A ring of 18 squares around 1/3 of a flux quantum

A B C D ·
E ○ ○ F G
H ○ ○ I J
K ○ L M N
O P Q R ·

A flux f = 1/3 threads the hole ○, and the lettered unit squares are field-free, with Neumann walls. Bound the lowest eigenvalue λ₁ of the continuum magnetic Laplacian.

Bounds, including those on the difference between two levels, are rounded outwards (lower ones down, upper ones up). Gaps and that difference come from the printed bounds.

For an upper bound, let ψ have constant modulus, and let its phase change only across the strips from the hole to the outside: B, C, E, H, K and P of length 1; FG, IJ and LQ of length 2; LMN of length 3. They cross at right angles in L, and add like resistors, to Σ1/length = 47/6, so λ₁ ≤ (2π/3)²/(18×47/6) ≤ 0.0312.

From below, split ψ into its means on the squares and a remainder, which costs at least π². That gives 1/λ₁ ≤ 1/a + 1/π², where a is the lowest level of the squares' graph Laplacian, with the phase 2π/3 on OP. Less 0.0189, that matrix has these Gaussian pivots:

square | neighbours | diagonal | pivot
A | B E | 1.9811 | 1.981
B | A C | 1.9811 | 1.476
C | B D | 1.9811 | 1.304
D | C F | 1.9811 | 1.214
E | A H | 1.9811 | 1.157
F | D G I | 2.9811 | 2.117
G | F J | 1.9811 | 1.509
H | E K | 1.9811 | 1.096
I | F J M | 2.9811 | 2.349
J | G I N | 2.9811 | 1.574
K | H O | 1.9811 | 1.055
L | M Q | 1.9811 | 1.981
M | I L N R | 3.9811 | 2.843
N | J M | 1.9811 | 0.688
O | K P | 1.9811 | 1.015
P | O Q | 1.9811 | 0.996
Q | L P R | 2.9811 | 1.343
R | M Q | 1.9811 | 9.3×10⁻⁵

All 18 are positive, so a > 0.0189 and λ₁ ≥ 0.0188. On Crouzeix–Raviart triangles of diameter h:

h | edges | Liu's bound | linear Ritz | gap/Ritz | time
1 | 123 | 0.0206 | 0.0246 | 16% | 20 ms
1/2 | 462 | 0.0215 | 0.0232 | 7.3% | 40 ms
1/4 | 1788 | 0.02201 | 0.02263 | 2.7% | 80 ms
1/8 | 7032 | 0.02219 | 0.02244 | 1.1% | 0.3 s

Given Liu's bound on a higher level, Lehmann–Goerisch with quartic elements encloses two.

f | graph bound | given | λ₁ | λ₂ | strips' bound
1/16 | 0.000692 | λ₃ ≥ 0.274 | 0.0008209 to 0.0008210 | 0.1829 to 0.1830 | π²/9024 ≤ 0.00110
1/8 | 0.00275 | λ₃ ≥ 0.295 | 0.003273 to 0.003274 | 0.1661 to 0.1662 | π²/2256 ≤ 0.00438
1/4 | 0.0107 | λ₃ ≥ 0.352 | 0.01287 to 0.01288 | 0.1278 to 0.1279 | π²/564 ≤ 0.0175
1/3 | 0.0188 | λ₃ ≥ 0.394 | 0.02230 to 0.02231 | 0.1045 to 0.1046 | 4π²/1269 ≤ 0.0312
3/8 | 0.0233 | λ₃ ≥ 0.416 | 0.02756 to 0.02757 | 0.09439 to 0.09440 | 3π²/752 ≤ 0.0394
7/16 | 0.0297 | λ₃ ≥ 0.447 | 0.03500 to 0.03501 | 0.08215 to 0.08216 | 49π²/9024 ≤ 0.0536
1/2 | 0.0328 | λ₃ ≥ 0.465 | 0.03859 to 0.03860 | 0.07695 to 0.07696 | π²/141 ≤ 0.0700

At f = 1/2 they avoid crossing by 0.0383 to 0.0384, and the lower quartic state has these probabilities, in percent and uncertified:

0.6 1.8 4.0 6.1   ·
0.1   ○   ○ 7.7 8.5
0.4   ○   ○ 8.8 9.1
1.7   ○ 8.3 8.9 9.3
3.3 5.3 7.5 8.6   ·